⁴⁹Ti in the f7/2–p3/2 shell model with a Gaussian force

⁴⁹Ti is modelled as two protons and seven neutrons outside an inert ⁴⁰Ca core, in the finite basis of the orbits 0f7/2 and 1p3/2 at ε = 0 and 2.1 MeV. They interact only through the force v exp(−r₁₂²/(0.8 b)²), for oscillator orbitals of length b, with v = −48, −32, −8 and 20 MeV in triplet-even, singlet-even, triplet-odd and singlet-odd states. Bound the ground-state energy E, the lowest of 4,546 levels.

Bounds are rounded outwards (lower ones down, upper ones up). Gaps come from the printed numbers, and each set of other percentages is rounded to sum to 100%, counting any unlisted rest.

Diagonal elements of the interaction V, in MeV:
f7/2–f7/2, J = 0…7: −1.67, −0.86, −0.66, −0.66, −0.35, −0.75, −0.25, −1.86
f7/2–p3/2, J = 2…5: −0.51, −0.84, −0.22, −1.77 (T = 0) and −0.86, −0.18, −0.34, −0.13 (T = 1)
p3/2–p3/2, J = 0…3: −1.30, −0.96, −0.47, −1.66
Between J = 0 pairs in f7/2, p3/2, V ≈ [−1.67, −0.56; −0.56, −1.30].

Average over all determinants of protons (f7/2)², neutrons (f7/2)⁷. Pair counts times means of the unrounded V, isospin 0 then 1, are 7.875·(−1.2025) + 28.125·(−0.4086) for f7/2–f7/2. With Σε = 0, this centroid gives E ≤ −20.96.

H is the sum over 36 pairs of V + (ε₁ + ε₂)/8, whose lowest eigenvalues, with their (J, T), are at least −1.936 (0, 1), −1.878 (5, 0), −1.858 (7, 0) and −1.581 (3, 0). So E ≥ 36·(−1.936) ≥ −69.70. By Sasaki's bound one pair state holds at most (9 − 1)/2 = 4 pairs, so filling the multiplets gives E ≥ 12·(−1.936) + 24·(−1.878) ≥ −68.31.

Minimizing ⟨H⟩ over two-body density matrices that obey necessary conditions gives a lower bound. Coupled to good angular momentum, the matrix has 30 entries, with ⟨T²⟩ ≥ 35/4. D, Q and G require ⟨O†O⟩ ≥ 0 for O = aa, a†a† and a†a, and T1 and T2 require ⟨O†O + OO†⟩ ≥ 0 for a†a†a† and a†a†a, in blocks labelled by the rank and isospin of O. Where a row's optimum clearly violates a block not yet imposed, one is named. The last row gives up isospin averaging, to fix exactly Z = 2 valence protons.
conditions | blocks, largest size | E ≥ | gap | violated eigenvalue | time
D | 12, 3 | −69.69 | 2010% | G(1, 0): −3.2 | 10 ms
DQ | 24, 3 | −69.69 | 2010% | G(1, 0): −3.2 | 30 ms
DG | 28, 4 | −28.39 | 222% | T2(9/2, 1/2): −0.17 | 30 ms
DQG | 40, 4 | −28.39 | 222% | T2(9/2, 1/2): −0.17 | 40 ms
+T1 | 58, 12 | −27.53 | 184% | T2(7/2, 1/2): −0.15 | 90 ms
+T2 | 79, 34 | −25.19 | 83% | – | 0.3 s
+sharp Z | 86, 68 | −24.21 | 41% | – | 2 s
From above, Hartree–Fock (0.2 s) gives −22.26 and diagonalization (4,546 states, 0.2 s) gives −23.27. So −24.21 ≤ E ≤ −23.27 MeV, with the lower bound from the +sharp Z row, whose own certificate isn't printed. Gaps to that upper bound are shares of 2.31 MeV, the trial state's gain below the centroid.

In the trial state, the DQG certificate's squares make up its gap of 5.12 MeV (D 56%, G 44%). Of its 16 G blocks, these matter most. Listed, from unrounded values, are the lowest eigenvalue at the DQ optimum, the MeV lost if the block is dropped, its squares' value in the trial state, and the main transitions in its leading square.
block | eigenvalue | loss | value | transitions
(5, 0) | −3.19 | 1.4 | 0.31 | 66% p3/2→f7/2, 27% f7/2→f7/2, 7% f7/2→p3/2
(1, 0) | −3.19 | 0.63 | 0.11 | 75% f7/2→f7/2, 25% p3/2→p3/2
(3, 0) | −3.19 | 0.61 | 0.19 | 46% f7/2→f7/2, 34% p3/2→p3/2, 19% p3/2→f7/2
(7, 0) | −3.19 | 0.41 | 0.55 | 100% f7/2→f7/2
(1, 1) | −0.76 | 0.11 | 0.64 | 59% p3/2→p3/2, 41% f7/2→f7/2
(3, 1) | −0.76 | 0.065 | 0.26 | 69% p3/2→p3/2, 23% p3/2→f7/2, 7% f7/2→f7/2
(2, 0) | −2.16 | 0.047 | 0.10 | 77% p3/2→f7/2, 12% f7/2→p3/2, 9% f7/2→f7/2
(2, 1) | −0.51 | 0.014 | 0.05 | 79% p3/2→f7/2, 18% p3/2→p3/2

The orbits' occupations (uncertified), and the number of pairs in the fullest J = 0 isotriplet, with I the total spin:
optimum | f7/2 | p3/2 | pairs | ⟨I²⟩
DQ | 7.30 | 1.70 | 36.00 | −849.4
DQG | 8.13 | 0.87 | 2.39 | 0.0
+T1 | 7.61 | 1.39 | 2.87 | 0.8
+T2 | 8.58 | 0.42 | 1.92 | 1.0
Hartree–Fock | 8.84 | 0.16 | 1.21 | 26.0
diagonalization | 8.76 | 0.24 | 1.74 | 15.8

Neighbouring nuclei, with the same H, have these two lower bounds and upper bound:
nucleus | DQG | +T2, proton number fixed exactly | E ≤
⁴⁷Ti | −20.18 | −17.97 | −16.77
⁴⁸Ti | −24.22 | −21.10 | −20.79
⁴⁹Ti | −28.39 | −24.21 | −23.27
⁵⁰Ti | −32.27 | −27.54 | −27.47
⁵¹Ti | −35.72 | −29.65 | −29.12
Removing a neutron from ⁴⁹Ti changes E by 2.17 to 3.42 MeV. E(⁴⁸Ti) + E(⁵⁰Ti) − 2E(⁴⁹Ti) is between −2.10 and 0.16, which leaves its sign open.